Charge transfer with three strictly correlated electrons on 8 sites of a triangular lattice

A finite lattice model has three electrons, at most one per site. Along two unit vectors at 60°, the sites are A (0,0), B (0,1), C (1,1), D (2,1), E (1,2), F (2,2), G (1,3), H (2,3):

  A
   B C D
      E F
       G H

The softened Coulomb pair energy 500/√(r² + 9) is rounded to w = 158, 144, 139, 125, 109, 107, 94 at squared distances r² = 1, 3, 4, 7, 12, 13, 19. For 0 ≤ x ≤ 0.6 the mean occupations are ρ = A x, B 0.05 + x, C 0.25, D 0.3, E 0.45, F 0.6 − x, G 0.95 − x, H 0.4. A plan is a mixture of configurations (lists of occupied sites) with these means, and V(x) is the least mean repulsion of any plan.

The pair energies are
    B   C   D   E   F   G   H
A 158 144 125 125 109 107  94
B     158 139 144 125 125 109
C         158 158 144 139 125
D             158 158 144 139
E                 158 158 144
F                     158 158
G                         158

Lower bounds. For a potential u on the sites, let c be the least of repulsion minus summed u over the 56 configurations. Averaging over a plan gives V(x) ≥ c + Σ u_i ρ_i(x), a line of slope u_A + u_B − u_F − u_G. Each u below is optimal at the stated x, and a configuration that attains c is in brackets.
1. At x = 0, u = (0, 34, 67, 86, 100, 100, 100, 81) has c = 374 − 200 = 174 (AFG) and Σuρ = 276.65 − 166x, so V ≥ 450.65 − 166x.
2. At x = 0.6, u = (29, 62, 60, 47, 62, 31, 29, 0) has c = 392 − 122 = 270 (ABF) and Σuρ = 106.25 + 31x, so V ≥ 376.25 + 31x.
3. Lines 1 and 2 cross at x ≈ 0.38, where u = (0, 34, 64, 53, 69, 53, 51, 24) has c = 392 − 122 = 270 (AEF) and Σuρ = 154.5 − 70x, so V ≥ 424.5 − 70x.
4. Lines 1 and 3 cross at x ≈ 0.27, where u = (0, 34, 64, 76, 86, 76, 81, 60) has c = 363 − 146 = 217 (AEH) and Σuρ = 225.75 − 123x, so V ≥ 442.75 − 123x.
5. Lines 2 and 3 cross at x ≈ 0.48, where u = (25, 57, 56, 45, 59, 29, 27, 0) has c = 361 − 82 = 279 (ABH) and Σuρ = 99.95 + 26x, so V ≥ 378.95 + 26x.
6. Lines 1 and 4 cross at x ≈ 0.18, where u = (0, 34, 64, 78, 100, 92, 95, 76) has c = 363 − 176 = 187 (AEH) and Σuρ = 261.95 − 153x, so V ≥ 448.95 − 153x.
7. Lines 3 and 4 cross at x ≈ 0.34, where u = (0, 34, 64, 70, 86, 70, 81, 54) has c = 390 − 167 = 223 (AEG) and Σuρ = 217.95 − 117x, so V ≥ 440.95 − 117x.
8. Lines 3 and 5 cross at x ≈ 0.47, where u = (0, 32, 64, 53, 67, 51, 49, 22) has c = 376 − 102 = 274 (ADG) and Σuρ = 149.6 − 68x, so V ≥ 423.6 − 68x.
9. Lines 2 and 5 cross at x = 0.54, where u = (25, 58, 56, 45, 60, 29, 27, 0) has c = 361 − 83 = 278 (ABH) and Σuρ = 100.45 + 27x, so V ≥ 378.45 + 27x.
10. Lines 1 and 6 cross at x ≈ 0.13, where u = (0, 34, 67, 81, 100, 95, 95, 76) has c = 374 − 190 = 184 (AFG) and Σuρ = 265.4 − 156x, so V ≥ 449.4 − 156x.
11. Lines 4 and 6 cross at x ≈ 0.21, where u = (0, 34, 64, 78, 88, 80, 83, 64) has c = 363 − 152 = 211 (AEH) and Σuρ = 233.15 − 129x, so V ≥ 444.15 − 129x.

Upper bounds. At both ends, and wherever the highest line changes, a plan attains it:
x = 0: 0.4 EFG + 0.25 CGH + 0.15 DFG + 0.1 DGH + 0.05 BFG + 0.05 DEH costs 0.4·474 + 0.25·422 + 0.15·460 + 0.1·441 + 0.05·408 + 0.05·441 = 450.65.
Lines 1 and 10, x = 1.25/10 = 0.125: 0.225 CGH + 0.175 BFG + 0.175 DEH + 0.15 EFG + 0.125 AFG + 0.125 DEG + 0.025 CFG costs 0.225·422 + 0.175·408 + 0.175·441 + 0.15·474 + 0.125·374 + 0.125·460 + 0.025·441 = 429.9.
Lines 10 and 6, x = 0.45/3 = 0.15: 0.2 BFG + 0.2 CGH + 0.15 AFG + 0.15 DEG + 0.15 DEH + 0.1 EFG + 0.05 CEH costs 0.2·408 + 0.2·422 + 0.15·374 + 0.15·460 + 0.15·441 + 0.1·474 + 0.05·427 = 426.
Lines 6 and 11, x = 4.8/24 = 0.2: 0.25 BFG + 0.2 DEG + 0.15 AFG + 0.15 CGH + 0.1 CEH + 0.1 DEH + 0.05 AEH costs 0.25·408 + 0.2·460 + 0.15·374 + 0.15·422 + 0.1·427 + 0.1·441 + 0.05·363 = 418.35.
Lines 11 and 4, x = 1.4/6 = 7/30: 7/30 DEG + 13/60 BFG + 0.15 AFG + 2/15 CEH + 7/60 CGH + 1/12 AEH + 1/15 BDH costs (7/30)·460 + (13/60)·408 + 0.15·374 + (2/15)·427 + (7/60)·422 + (1/12)·363 + (1/15)·387 = 414.05.
Lines 4 and 7, x = 1.8/6 = 0.3: 0.2 BDG + 0.2 CEH + 0.15 AEH + 0.15 AFG + 0.15 BFG + 0.1 DEG + 0.05 CGH costs 0.2·408 + 0.2·427 + 0.15·363 + 0.15·374 + 0.15·408 + 0.1·460 + 0.05·422 = 405.85.
Lines 7 and 3, x = 16.45/47 = 0.35: 0.3 BDG + 0.25 CEH + 0.15 AEH + 0.15 AFG + 0.1 BFG + 0.05 AEG costs 0.3·408 + 0.25·427 + 0.15·363 + 0.15·374 + 0.1·408 + 0.05·390 = 400.
Lines 3 and 8, x = 0.9/2 = 0.45: 0.3 BDG + 0.2 BCH + 0.15 AEG + 0.15 AEH + 0.1 AEF + 0.05 AFG + 0.05 CEH costs 0.3·408 + 0.2·392 + 0.15·390 + 0.15·363 + 0.1·392 + 0.05·374 + 0.05·427 = 393.
Lines 8 and 5, x = 44.65/94 = 0.475: 0.275 BDG + 0.25 BCH + 0.175 AEG + 0.15 AEH + 0.125 AEF + 0.025 ADG costs 0.275·408 + 0.25·392 + 0.175·390 + 0.15·363 + 0.125·392 + 0.025·376 = 391.3.
Lines 5 and 9, x = 0.5: 0.25 BCH + 0.25 BDG + 0.2 AEG + 0.1 AEF + 0.1 AEH + 0.05 ABH + 0.05 ADE costs 0.25·392 + 0.25·408 + 0.2·390 + 0.1·392 + 0.1·363 + 0.05·361 + 0.05·408 = 391.95.
Lines 9 and 2, x = 2.2/4 = 0.55: 0.25 AEG + 0.25 BCH + 0.15 ABH + 0.15 BDG + 0.1 ADE + 0.05 AEF + 0.05 BDE costs 0.25·390 + 0.25·392 + 0.15·361 + 0.15·408 + 0.1·408 + 0.05·392 + 0.05·441 = 393.3.
x = 0.6: 0.25 BCH + 0.2 AEG + 0.15 ABH + 0.15 ADE + 0.1 ABG + 0.1 BDE + 0.05 BDG costs 0.25·392 + 0.2·390 + 0.15·361 + 0.15·408 + 0.1·390 + 0.1·441 + 0.05·408 = 394.85.
Mixing neighbouring plans attains it in between, so V is exact throughout. Its greatest sag below its end-to-end chord is 18.1, and relative to that the largest gap was 56% with 2 lines, 21% with 3, 3.8% with 4 or 5, 1.5% with 6 and 0.88% with 7 to 10.

At a kink two potentials are optimal, so their difference stops a combination of counts n from fluctuating:
x | slope | in every optimal plan
0.125 | −166 → −156 | n(ABCE) = 1
0.15 | −156 → −153 | n(CDF) = 1
0.2 | −153 → −129 | n(ABCD) = 1
7/30 | −129 → −123 | n(ABC) − n(FH) = 0
0.3 | −123 → −117 | n(DFH) = 1
0.35 | −117 → −70 | 17n(ABC) − 13n(GH) = 4
0.45 | −70 → −68 | n(ACD) = 1
0.475 | −68 → 26 | 47n(AB) + 14n(CDE) = 61
0.5 | 26 → 27 | n(BE) = 1
0.55 | 27 → 31 | n(ABC) − n(H) = 1
For any bias b between −68 and 26, V(x) − bx is least at x = 0.475.